Weighted clusters for the spin-1/2 Heisenberg model in a field on the stacked anisotropic triangular lattice, J = (1, 0.6, 0.5), h = 0.8

Spins 1/2 sit on the infinite stacked anisotropic triangular lattice (identical layers directly above each other). Its 3D cell has one site (A), and A(0,1,0) is A shifted by (0,1,0) cells. Each cell's four bonds form three symmetry classes:
class 1, J₁ = 1: A–A(0,1,0), A–A(1,−1,0) (in a layer, making sheets)
class 2, J₂ = 0.6: A–A(1,0,0) (in a layer, making chains)
class 3, J₃ = 0.5: A–A(0,0,1) (between layers, making chains)
H = Σ J Sᵢ·Sⱼ − h Σ Sᶻᵢ counts each bond once, with h = 0.8 and ħ = 1. Bound the ground-state energy per site, e.

Bounds are rounded outwards (lower ones down, upper ones up), and a tiny safety margin can shift even round values. Unless stated otherwise, gaps and percentages come from the printed numbers.

Let c₁, c₂, c₃ be the means of ⟨S·S⟩ over each class and m that of ⟨Sᶻ⟩ over the sites. Then e = 2c₁ + 0.6 c₂ + 0.5 c₃ − 0.8 m. Let each bond take the field (4/31)|J| from each end. One bond splits by its total Sᶻ, with levels −0.75, 0.25, 15/124, 47/124 in class 1; −0.45, 0.15, 9/124, 141/620 in class 2; −0.375, 0.125, 15/248, 47/248 in class 3. Term by term, e ≥ −2 × 0.75 − 0.45 − 0.375 = −2.3250.

Any state bounds e from above. These repeat a unit along the given cell vectors, perhaps with commuting or disjoint gates on top, so that interval arithmetic can evaluate them on the infinite lattice.
optimized unit | repeated by | e ≤
two unentangled spins | (1,0,0) (0,1,1) (0,1,−1) | −0.5069
two spins with 8 commuting gates exp(−iθSᶻSᶻ), one a bond, in local axes | (1,0,0) (0,1,1) (0,1,−1) | −0.6416
one 16-site cluster | (3,−2,0) (1,2,0) (0,0,2) | −0.6075
one 16-site cluster joined by two 4-site, two 3-site and one 2-site gate | (3,−2,0) (1,2,0) (0,0,2) | −0.6467

For Anderson's cluster bound, spread one cell's total couplings, 2 for c₁, 0.6 for c₂, 0.5 for c₃ and −0.8 for m, over the matching terms in a cluster, to make an operator W. Averaged over its symmetry copies, ⟨W⟩ = e in the ground state, so e ≥ λ for its lowest eigenvalue λ. The weights can be tuned, and other terms added with weights that cancel over equivalent places, since neither changes that average. These are six of 46 clusters tried with tuned weights, each the best trade-off of bound and simplicity in its size range, except V, picked as a weaker contrast:
I, a triangle with three of its 15 neighbours: A, A(1,0,0), A(0,1,0), A(1,−1,0), A(0,1,1), A(0,1,−1)
II, a triangle with five of its 15 neighbours: A, A(1,0,0), A(0,1,0), A(1,−1,0), A(0,2,0), A(−1,2,0), A(0,1,1), A(0,1,−1)
III, a triangle with seven of its 15 neighbours: A, A(1,0,0), A(0,1,0), A(1,−1,0), A(1,1,0), A(−1,1,0), A(0,2,0), A(−1,2,0), A(0,1,1), A(0,1,−1)
IV, a triangle with nine of its 15 neighbours: A, A(1,0,0), A(0,1,0), A(1,−1,0), A(1,1,0), A(−1,1,0), A(0,2,0), A(−1,2,0), A(0,−1,0), A(2,−1,0), A(0,1,1), A(0,1,−1)
V, a class-3 bond with ten of its 14 neighbours: A, A(0,0,1), A(0,0,−1), A(0,0,2), A(0,1,0), A(0,−1,0), A(1,−1,0), A(−1,1,0), A(0,1,1), A(0,−1,1), A(1,−1,1), A(−1,1,1)
VI, a class-1 bond with its twelve neighbours: A, A(0,1,0), A(1,0,0), A(−1,1,0), A(1,−1,0), A(−1,2,0), A(−1,0,0), A(1,1,0), A(0,−1,0), A(0,2,0), A(0,0,1), A(0,0,−1), A(0,1,1), A(0,1,−1)

The table has certified lower bounds on e, with the number of free weights in brackets. The gap is from a row's best bound to the best trial state's energy, relative to that energy's magnitude, 0.6467.
cluster | sites | bonds by class | equal weights | tuned weights | added pair terms | added three-site terms | gap | seconds
I | 6 | 4+1+2 | −1.0412 | −0.9024 (4) | −0.9024 (6) | −0.9017 (10) | 39% | 0.6
II | 8 | 6+2+2 | −1.0016 | −0.7687 (7) | −0.7674 (17) | −0.7581 (49) | 17% | 2
III | 10 | 10+4+2 | −0.9531 | −0.7405 (11) | −0.7390 (31) | −0.7324 (120) | 13% | 16
IV | 12 | 12+6+2 | −0.9120 | −0.7345 (14) | −0.7316 (48) | not run | 13% | 12
V | 12 | 8+4+7 | −0.8619 | −0.7547 (4) | −0.7536 (10) | −0.7475 (33) | 16% | 9
VI | 14 | 15+6+4 | −0.9056 | −0.7297 (14) | −0.7267 (54) | not run | 12% | 54
On VI, tuned weights close 68% of the gap from −0.9056 and added pair terms 1.2%. The 10 sites of III beat the 12 of V by 0.0151.

Number the sites of IV from 1 to 12. Each row's terms share its weight evenly.
for | terms | equal weight | mean in a ground state of that W | tuned weight
c₁ | 1–3, 2–3 | 1/3 | −0.135 | 0.876
c₁ | 1–4, 2–4 | 1/3 | −0.244 | 0.12
c₁ | 1–6, 2–5 | 1/3 | −0.263 | 0.107
c₁ | 1–9, 2–10 | 1/3 | −0.569 | 0.073
c₁ | 3–7, 3–8 | 1/3 | −0.107 | 0.786
c₁ | 5–7, 6–8 | 1/3 | −0.643 | 0.038
c₂ | 1–2 | 0.1 | −0.002 | 0.208
c₂ | 3–5, 3–6 | 0.2 | 0.079 | 0.161
c₂ | 4–9, 4–10 | 0.2 | 0.165 | 0.051
c₂ | 7–8 | 0.1 | −0.113 | 0.18
c₃ | 3–11, 3–12 | 0.5 | −0.458 | 0.5
m | 1, 2 | −2/15 | −0.054 | −0.187
m | 3 | −1/15 | −0.110 | −0.382
m | 4 | −1/15 | 0.359 | −0.019
m | 5, 6 | −2/15 | 0.021 | −0.03
m | 7, 8 | −2/15 | 0.005 | −0.101
m | 9, 10 | −2/15 | 0.112 | −0.013
m | 11, 12 | −2/15 | 0.292 | −0.068
Equal weights let c₁ be −0.643 on 5–7 but −0.107 on the equivalent 3–7. Tuning gives these two terms the weights 0.019 and 0.39, and both means become −0.300 in a mixture of the tuned W's lowest states. For total Sᶻ = −1, 0, 1, 2, 3, W's lowest levels are −0.7317, −0.7345, −0.7346, −0.7344, −0.7303, and no other sector goes below the least of them. With these rounded weights, interval Cholesky factorization proves W ≥ −0.7347, so e ≥ −0.7347. The table's −0.7345 comes from a separate certificate, with the weights tuned to seven decimals.

That optimum still tells apart operators that the lattice makes equivalent. Added terms equalize the sets (a), (b) and (c) in turn, each the best of up to four tried, using six of the 34 further free weights.
set | added terms | mean just before its turn | weight
(a) | SˣSˣ + SʸSʸ on 1–7, 2–8 | 0.102 | 0.0281
(a) | SˣSˣ + SʸSʸ on 3–9, 3–10 | 0.095 | −0.0221
(a) | SˣSˣ + SʸSʸ on 4–5, 4–6 | 0.065 | −0.006
(b) | Sᶻ₁Sᶻ₅, Sᶻ₂Sᶻ₆ | 0.036 | 0.0154
(b) | Sᶻ₁Sᶻ₁₀, Sᶻ₂Sᶻ₉ | 0.003 | −0.0424
(b) | Sᶻ₆Sᶻ₇, Sᶻ₅Sᶻ₈ | 0.045 | 0.027
(c) | SˣSˣ + SʸSʸ on 1–5, 2–6 | −0.001 | 0.0256
(c) | SˣSˣ + SʸSʸ on 1–10, 2–9 | −0.028 | −0.0429
(c) | SˣSˣ + SʸSʸ on 5–8, 6–7 | −0.001 | 0.0173
The 18 earlier weights are now 0.8787, 0.1029, 0.1134, 0.0757, 0.7859, 0.0434, 0.1745, 0.2127, 0.0328, 0.18, 0.5, −0.1822, −0.3868, −0.0175, −0.0338, −0.0986, −0.0098, −0.0713. With this rounding, W ≥ −0.7332, so e ≥ −0.7332, a gain of 0.0015. With unrounded weights, the three steps bring 27.4%, 30.5% and 42.1% of the gain. The table's −0.7316 comes from a separate certificate, with all 48 free weights tuned to seven decimals.

The best lower bound is the table's entry for VI with added pair terms, whose certificate isn't printed. So −0.7267 ≤ e ≤ −0.6467, which is 0.1398 to 0.2198 below the unentangled state's −0.5069. Diagonalizing 16 sites with periods (2,−2,−1) (1,2,−1) (1,0,2) gives an uncertified −0.6275, which the upper bound rules out for the infinite lattice.
uncertified mean | optimum of cluster VI | best trial state | difference × coefficient in e
c₁ | −0.3120 | −0.3079 | 0.0082
c₂ | 0.1247 | 0.2038 | 0.0475
c₃ | −0.2660 | −0.2073 | 0.0294
m | 0.0557 | 0.0619 | −0.0050
The last column adds up to 0.0801, which differs from cluster VI's gap of 0.0800 owing to rounding.

Retuning cluster IV, without added terms, at other values of h gives these bounds, beside its uncertified means:
h | e ≥ | c₁ | c₂ | c₃ | m
0.2 | −0.7101 | −0.31 | 0.10 | −0.28 | 0.02
0.4 | −0.7151 | −0.31 | 0.10 | −0.28 | 0.03
0.6 | −0.7232 | −0.31 | 0.09 | −0.28 | 0.05
1 | −0.7490 | −0.29 | 0.09 | −0.27 | 0.08
1.2 | −0.7666 | −0.28 | 0.09 | −0.27 | 0.10
1.6 | −0.8117 | −0.26 | 0.09 | −0.26 | 0.13
Used as a trial state at another h, the original ground state has energy e + (−m)(h − 0.8), which can't be below that row's bound. Since e ≤ −0.6467, h = 1.6 gives m ≤ (−0.8117 + 0.6467)/(−0.8) ≤ 0.207 and h = 0.2 gives m ≥ (−0.7101 + 0.6467)/0.6 ≥ −0.106.